Quenched free energy of a disordered Widom–Rowlinson chain

Two species share an infinite chain, one particle to a site, and unlike ones may not be neighbours. A step adds a site, with weight u or v for a particle of the first or second species, or w if it is empty. Steps are independently of type A with (v, w) = (3, 1) or B with (v, w) = (1, 3), with probabilities 2/3 and 1/3, and u = 1 throughout. Bound γ = lim ⟨ln Z⟩/N = −βf per step.

Bounds are rounded outwards (lower ones down, upper ones up), and the gaps between them come from the printed numbers.

The state is the last site: empty, first or second species. From the old state (row) to the new (column), the transfer matrices are A = [1 1 3; 1 1 0; 1 0 3] and B = [3 1 1; 3 1 0; 3 0 1].

By Jensen, averaging Z itself bounds γ from above: (2/3)A + (1/3)B = [5 3 7; 5 3 0; 5 0 7]/3 has the characteristic polynomial 9λ³ − 45λ² + 21λ + 35 and top eigenvalue 4.2314, so γ ≤ 1.4426. Multiplying each type's matrix by some c > 0 only adds ⟨ln c⟩ to γ, but can improve this annealed bound (Morita). Annealing shifts the types' frequencies to 0.639 and 0.361, and c = (9, 8) counters that. It gives [42 26 62; 42 26 0; 42 0 62]/3, with eigenvalue 36.5577, and subtracting (2/3) ln 9 + (1/3) ln 8 leaves γ ≤ 1.4410. Such weights on runs of 2, 3 and 4 steps give 1.440925, 1.4408739 and 1.4408722. From below, ln Z is convex in the entries' logarithms, so each entry may be replaced by its geometric mean: [1.4422 1 2.0801; 1.4422 1 0; 1.4422 0 2.0801] has eigenvalue 3.7558, and γ ≥ 1.3233.

End the product of matrices with the column e = (2, 1, 2), which doesn't change γ. A step M after the k steps W multiplies Z by a weighted mean of the ratios of WMe's components to We's, whatever came earlier. So the mean logarithms of the least and greatest ratio bound γ.
k = 0: Ae = (9, 3, 8): 3 to 9/2; Be = (9, 7, 8): 4 to 7. So (2/3) ln 3 + (1/3) ln 4 ≤ γ ≤ (2/3) ln(9/2) + (1/3) ln 7, or 1.194 ≤ γ ≤ 1.652.
k = 1: AAe = (36, 12, 33): 4 to 33/8; ABe = (40, 16, 33): 33/8 to 16/3; BAe = (38, 30, 35): 38/9 to 35/8; BBe = (42, 34, 35): 35/8 to 34/7. So (4/9) ln 4 + (2/9) ln(33/8) + (2/9) ln(38/9) + (1/9) ln(35/8) ≤ γ ≤ (4/9) ln(33/8) + (2/9) ln(16/3) + (2/9) ln(35/8) + (1/9) ln(34/7), or 1.415 ≤ γ ≤ 1.506.
k = 2: AAAe = (147, 48, 135): 4 to 45/11; AABe = (155, 56, 139): 139/33 to 14/3; ABAe = (173, 68, 143): 17/4 to 13/3; ABBe = (181, 76, 147): 49/11 to 19/4; BAAe = (153, 120, 141): 4 to 141/35; BABe = (169, 136, 153): 153/35 to 68/15; BBAe = (179, 144, 149): 72/17 to 179/42; BBBe = (195, 160, 161): 23/5 to 80/17. So 1.426 ≤ γ ≤ 1.462.
k = 3: AAAAe = (600, 195, 552): 65/16 to 184/45; AAABe = (628, 211, 572): 572/135 to 211/48; AABAe = (670, 241, 602): 241/56 to 602/139; AABBe = (698, 257, 622): 622/139 to 257/56; ABAAe = (696, 273, 576): 273/68 to 576/143; ABABe = (764, 305, 628): 628/143 to 305/68; ABBAe = (770, 323, 626): 17/4 to 626/147; ABBBe = (838, 355, 678): 226/49 to 355/76; BAAAe = (624, 489, 576): 163/40 to 192/47; BAABe = (660, 521, 604): 604/141 to 521/120; BABAe = (730, 587, 662): 587/136 to 662/153; BABBe = (766, 619, 690): 230/51 to 619/136; BBAAe = (720, 579, 600): 193/48 to 600/149; BBABe = (796, 643, 660): 660/149 to 643/144; BBBAe = (830, 681, 686): 681/160 to 98/23; BBBBe = (906, 745, 746): 746/161 to 149/32. So 1.437 ≤ γ ≤ 1.448.

Gaps are relative to the plain annealed bound's excess over the last row's midpoint, 0.0017.
k | sequences | γ ≥ | γ ≤ | gap | time
3 | 16 | 1.437 | 1.448 | 647% | <0.01 s
4 | 32 | 1.4396 | 1.4430 | 200% | <0.01 s
5 | 64 | 1.4404 | 1.4416 | 71% | <0.01 s
6 | 128 | 1.44075 | 1.44109 | 20% | <0.01 s
7 | 256 | 1.44083 | 1.44094 | 6.5% | <0.01 s
8 | 512 | 1.440859 | 1.440893 | 2.0% | <0.01 s
10 | 2,048 | 1.4408706 | 1.4408740 | 0.20% | 0.02 s
12 | 8,192 | 1.44087167 | 1.44087201 | 0.020% | 0.06 s

The periodic chain ABA = [21 17 57; 9 8 21; 17 13 48] grows at 1.4382 per step, below γ. Long pure stretches, with eigenvalues 4.0861 and 2 + √7, give 1.4504, above γ.